Rabi model with a Stark term: bounds on ⟨a†a⟩

A doublet (σz = ±1, σ₊ = σ₋† = |↑⟩⟨↓|) couples to an untruncated oscillator a. In units of a's quantum,
H = a†a + σz + 0.5σz a†a + 0.8(a + a†)(σ₊ + σ₋).
Enclose ⟨a†a⟩ in the lowest of the states that H connects to |0,↓⟩ (no quanta).

Bounds are rounded outwards (lower ones down, upper ones up), and pivots are rounded down. Widths come from the printed numbers.

aσ₊ annihilates |0,↓⟩, and a†σ₊ and a†σ₋ alternately generate |0,↓⟩, |1,↑⟩, |2,↓⟩, |3,↑⟩, |4,↓⟩, …. In this chain d(n) = ⟨n|H|n⟩ and β(n) = ⟨n−1|H|n⟩², counting sites from 0.
|2j,↓⟩: d(2j) = 2j − 1 − 0.5(2j) = j − 1, β(2j) = 0.64(2j).
|2j+1,↑⟩: d(2j+1) = (2j+1) + 1 + 0.5(2j+1) = 3j + 2.5, β(2j+1) = 0.64(2j+1).
Thus d = −1, 2.5, 0, 5.5, 1, 8.5, 2, 11.5, … and β = 0, 0.64, 1.28, 1.92, 2.56, 3.2, 3.84, 4.48, ….

The lowest state is a trial state for H + εa†a, whose lowest level therefore obeys E(ε) ≤ E(0) + ε⟨a†a⟩. So E(0) is needed from above, and E(±ε) from below. The state ψ = (100, −34, 42, −11, 9, −2, 1) has Σψ² = 13127 and Σdψ² = −10000 + 2890 + 665.5 + 81 + 34 + 2 = −6327.5, and the links subtract 2(3400√0.64 + 1428√1.28 + 462√1.92 + 99√2.56 + 18√3.2 + 2√3.84) ≥ 10340.5, so ⟨H⟩ ≤ (−6327.5 − 10340.5)/13127 ≤ −1.2697. Its own value of a†a, (1156 + 3528 + 363 + 324 + 20 + 6)/13127 ≈ 0.411, is no bound.

For ε = 0.05, d(2j) = 1.1j − 1 and d(2j+1) = 3.1j + 2.55. For any weight q > 0, a link can lower the energy by at most qψ(n)² + (β/q)ψ(n−1)², by a completed square. So H ≥ diag R, with R(n) = d(n) − q(n) − β(n+1)/q(n+1) and q(0) = 0. The weights q(2j) = 0.32(2j) and q(2j+1) = 1.25(2j+1) give
R(2j) = 1.1j − 1 − 0.32(2j) − 0.512 = 0.46j − 1.512,
R(2j+1) = 3.1j + 2.55 − 1.25(2j+1) − 2 = 0.6j − 0.7.
Beyond site 6, R(n) ≥ R(8) = 0.328 ≥ x = −1.2522, so there the pivots of H − x, eliminated inwards by p(n) = d(n) − x − β(n+1)/p(n+1), are at least q(n). From q(7) = 8.75, rounding down:
p(6): 3.5522 − 4.48/8.75 → 3.0402
p(5): 10.0022 − 3.84/3.0402 → 8.7391
p(4): 2.4522 − 3.2/8.7391 → 2.086
p(3): 6.9022 − 2.56/2.086 → 5.6749
p(2): 1.3522 − 1.92/5.6749 → 1.0138
p(1): 3.8022 − 1.28/1.0138 → 2.5396
p(0): 0.2522 − 0.64/2.5396 → 0.0001
All are positive, so E(0.05) ≥ −1.2522.

For ε = −0.05, d(2j) = 0.9j − 1 and d(2j+1) = 2.9j + 2.45. The same q gives R(2j) = 0.26j − 1.512 and R(2j+1) = 0.4j − 0.8. Beyond site 6, R(n) ≥ R(8) = −0.472 ≥ x = −1.2936, and from q(7) = 8.75:
p(6): 2.9936 − 4.48/8.75 → 2.4816
p(5): 9.5436 − 3.84/2.4816 → 7.9962
p(4): 2.0936 − 3.2/7.9962 → 1.6934
p(3): 6.6436 − 2.56/1.6934 → 5.1318
p(2): 1.1936 − 1.92/5.1318 → 0.8194
p(1): 3.7436 − 1.28/0.8194 → 2.1814
p(0): 0.2936 − 0.64/2.1814 → 0.0002
So E(−0.05) ≥ −1.2936.

Hence ⟨a†a⟩ ≥ (−1.2522 + 1.2697)/0.05 = 0.35 and ⟨a†a⟩ ≤ (−1.2697 + 1.2936)/0.05 = 0.478. With more digits in the energies, and ⟨a†a⟩ ≈ 0.406 as the scale:
last site kept | ε | lower | upper | width/⟨a†a⟩
3 | ±0.1 | 0.18 | 0.72 | 1.3
3 | ±0.01 | −1.14 | 2.00 | 7.7
3 | ±0.001 | −15.2 | 16.0 | 77
6 | ±0.1 | 0.31 | 0.56 | 0.62
6 | ±0.01 | 0.389 | 0.424 | 0.086
6 | ±0.001 | 0.34 | 0.47 | 0.32
11 | ±0.1 | 0.31 | 0.56 | 0.62
11 | ±0.01 | 0.395 | 0.418 | 0.057
11 | ±0.001 | 0.4050 | 0.4073 | 0.0057

The curvature −E″(0) ≈ 2.2 adds about 2.2|ε| to the width at small ε, while errors in the energies are divided by |ε|. From the row with last site 11 and ε = ±0.001, 0.4050 ≤ ⟨a†a⟩ ≤ 0.4073.